Lehmann's bounds on two ¹Σ⁺ levels of BLiH⁷⁺ (line with spacings R and 2R, R = 0.8 bohr)

Two electrons move in the continuum around fixed nuclei: H, Li and B lie on a line in that order, with spacings R and 2R, where R = 0.8. In atomic units Ĥ = h₁ + h₂ + 1/r₁₂, with h = −∇²/2 − 1/r_H − 3/r_Li − 5/r_B. Energies omit the nuclear repulsion, 3/0.8 + 15/1.6 + 5/2.4 ≈ 15.208. The point group is C∞v, of whose rotations about the z axis only multiples of 45° are used to sort the states. In the sector ¹Σ⁺ (totally symmetric), the levels are E₀ ≤ E₁ ≤ …, with each multiplet counted once. Enclose the lowest few together.

Energy bounds are rounded outwards (lower ones and ρ down, upper ones up), and certified gaps are rounded up. The height above E₀ and its percentage come from the printed bounds.

The states of h below −3.14 are counted by the eigenvalues above 1 of its Birman–Schwinger kernel. Expanding that in 1518 Sturmians, with a bound on the rest, shows that eigenvalue number 13 is at most 0.968, so there are only 12: 6×σ + 2×π + δ. Gaussian orbitals |i⟩ approximate those, and 5×σ + 2×π more allow for correlation. Bounds on their residuals prove h ≥ Σ eᵢ|i⟩⟨i| − 3.14(1 − P), where P projects on all 21. These are the main ones used below, with their radius about the centre of charge, their mean inverse distance from each kind of centre (which shows where they sit) and their e:

orbital | √⟨r²⟩ | ⟨1/r_H⟩ | ⟨1/r_Li⟩ | ⟨1/r_B⟩ | e
1σ | 0.863 | 0.42 | 0.63 | 4.99 | −14.801
2σ | 0.945 | 1.20 | 3.00 | 0.67 | −8.881
3σ | 0.999 | 0.81 | 1.13 | 1.25 | −5.799
4σ | 1.6 | 0.36 | 0.49 | 1.30 | −4.839
5σ | 1.8 | 1.29 | 1.18 | 0.54 | −4.229
6σ | 1.8 | 0.83 | 0.73 | 0.73 | −3.290

Without repulsion a configuration has its bare energy, the sum of its e. A state with an electron outside P is only known to lie above −14.801 − 3.14 = −17.941, a ceiling on every bound from these orbitals. Bazley's projection restores part of the repulsion: by Cauchy–Schwarz, 1/r₁₂ is at least the operator that is (Q r₁₂ Q)⁻¹ on a set Q of configurations and 0 elsewhere, so that replacement lowers every level.

Alone in Q, a configuration is lifted by 1/⟨r₁₂⟩, which is less than its true ⟨1/r₁₂⟩, while the others stay at their bare energies. The lowest few are:

sector | configuration | bare | ⟨r₁₂⟩ | bare + 1/⟨r₁₂⟩ | ⟨1/r₁₂⟩
¹Σ⁺ | (1σ)² | −14.801 − 14.801 = −29.602 | 0.4384 | −27.32 | 3.12
¹Σ⁺ | 1σ 2σ | −14.801 − 8.881 = −23.682 | 1.632 | −23.07 | 0.669
¹Σ⁺ | 1σ 3σ | −14.801 − 5.799 = −20.600 | 1.182 | −19.75 | 1.24
¹Σ⁺ | 1σ 4σ | −14.801 − 4.839 = −19.640 | 1.113 | −18.74 | 1.26
¹Σ⁺ | 1σ 5σ | −14.801 − 4.229 = −19.030 | 2.266 | −18.59 | 0.550
¹Σ⁺ | 1σ 6σ | −14.801 − 3.290 = −18.091 | 2.046 | −17.60 | 0.715
¹Σ⁺ | (2σ)² | −8.881 − 8.881 = −17.762 | 0.7262 | −16.38 | 1.88

That projection supplies a ρ ≤ Eₙ. Take the lowest n Ritz functions ψ of K correlated Gaussians, with upper bounds λ and residuals r = (Ĥ − λ)ψ. If their matrix of (Ĥ − x)(Ĥ − ρ) has k negative eigenvalues, then at least k levels lie between x and ρ, so Eₙ₋ₖ > x. That is Lehmann's bound. Even with half its kinetic energy, h is certified to stay above −32. So with T the electrons' kinetic energy and any s > 0, Ĥ + c ≥ (T + s)/2 for c = 64 + s/2. Dividing the product by Ĥ + c gives a weighted bound, in which (ρ + c)μ takes the place of ‖r‖² when x is near λ, for a certified μ ≥ 2⟨r|(T + s)⁻¹|r⟩. For comparison, "one by one" estimates the gap from applying that to single functions from the top down, each taking as its ρ the better of the result for the level above and Bazley's bound on it.

¹Σ⁺ has 11·12/2 (σ⊗σ) + 4·5/2 (π⊗π) + 1·2/2 (δ⊗δ) = 77 configurations. With Q made from the lowest orbitals:

orbitals | size of Q | E₀ ≥ | E₁ ≥ | E₂ ≥
1 | 1 | −27.322 | −23.682 | −20.600
2 | 3 | −27.318 | −23.067 | −20.600
3 | 6 | −27.286 | −23.046 | −19.696
5 | 7 | −27.282 | −23.046 | −19.692
7 | 16 | −27.241 | −23.041 | −19.671
12 | 25 | −27.222 | −23.040 | −19.625
16 | 43 | −27.160 | −23.032 | −19.614
21 | 77 | −26.942 | −23.028 | −19.532

Take n = 2, ρ = −19.532, s = 20 and c = 74. In brackets is each Ritz value's gap to its weighted lower bound, with both rounded outwards:

K | λ₀ | λ₁ | seconds
8 | −26.431 (2.875) | −22.817 (5.113) | 0.2
16 | −26.611 (0.433) | −22.959 (1.659) | 0.4
32 | −26.633 (0.048) | −23.012 (0.247) | 0.9
64 | −26.6354 (0.0054) | −23.0192 (0.0232) | 2.1
128 | −26.63571 (0.00037) | −23.0198 (0.0019) | 7.0
256 | −26.635728 (0.000034) | −23.01988 (0.00018) | 27

At K = 256, the certified gaps compare with the estimates from the matrix's diagonal alone:

level | ‖r‖²/(ρ − λ) | unweighted gap | μ(ρ + c)/(ρ − λ) | weighted gap | one by one
E₀ | 3.12/7.103728 ≈ 0.44 | 0.45 | 4.36×10⁻⁶·54.468/7.103728 ≈ 3.3×10⁻⁵ | 0.000034 | 6.1×10⁻⁵
E₁ | 2.65/3.48788 ≈ 0.76 | 0.77 | 1.12×10⁻⁵·54.468/3.48788 ≈ 0.00017 | 0.00018 | 0.00017

level | leading configurations (uncertified) | best enclosure | height above E₀
E₀ | (1σ)² 98% | [−26.635762, −26.635728] | —
E₁ | 1σ 2σ over 99% | [−23.02006, −23.01988] | [3.615668, 3.615882] (±0.0030%)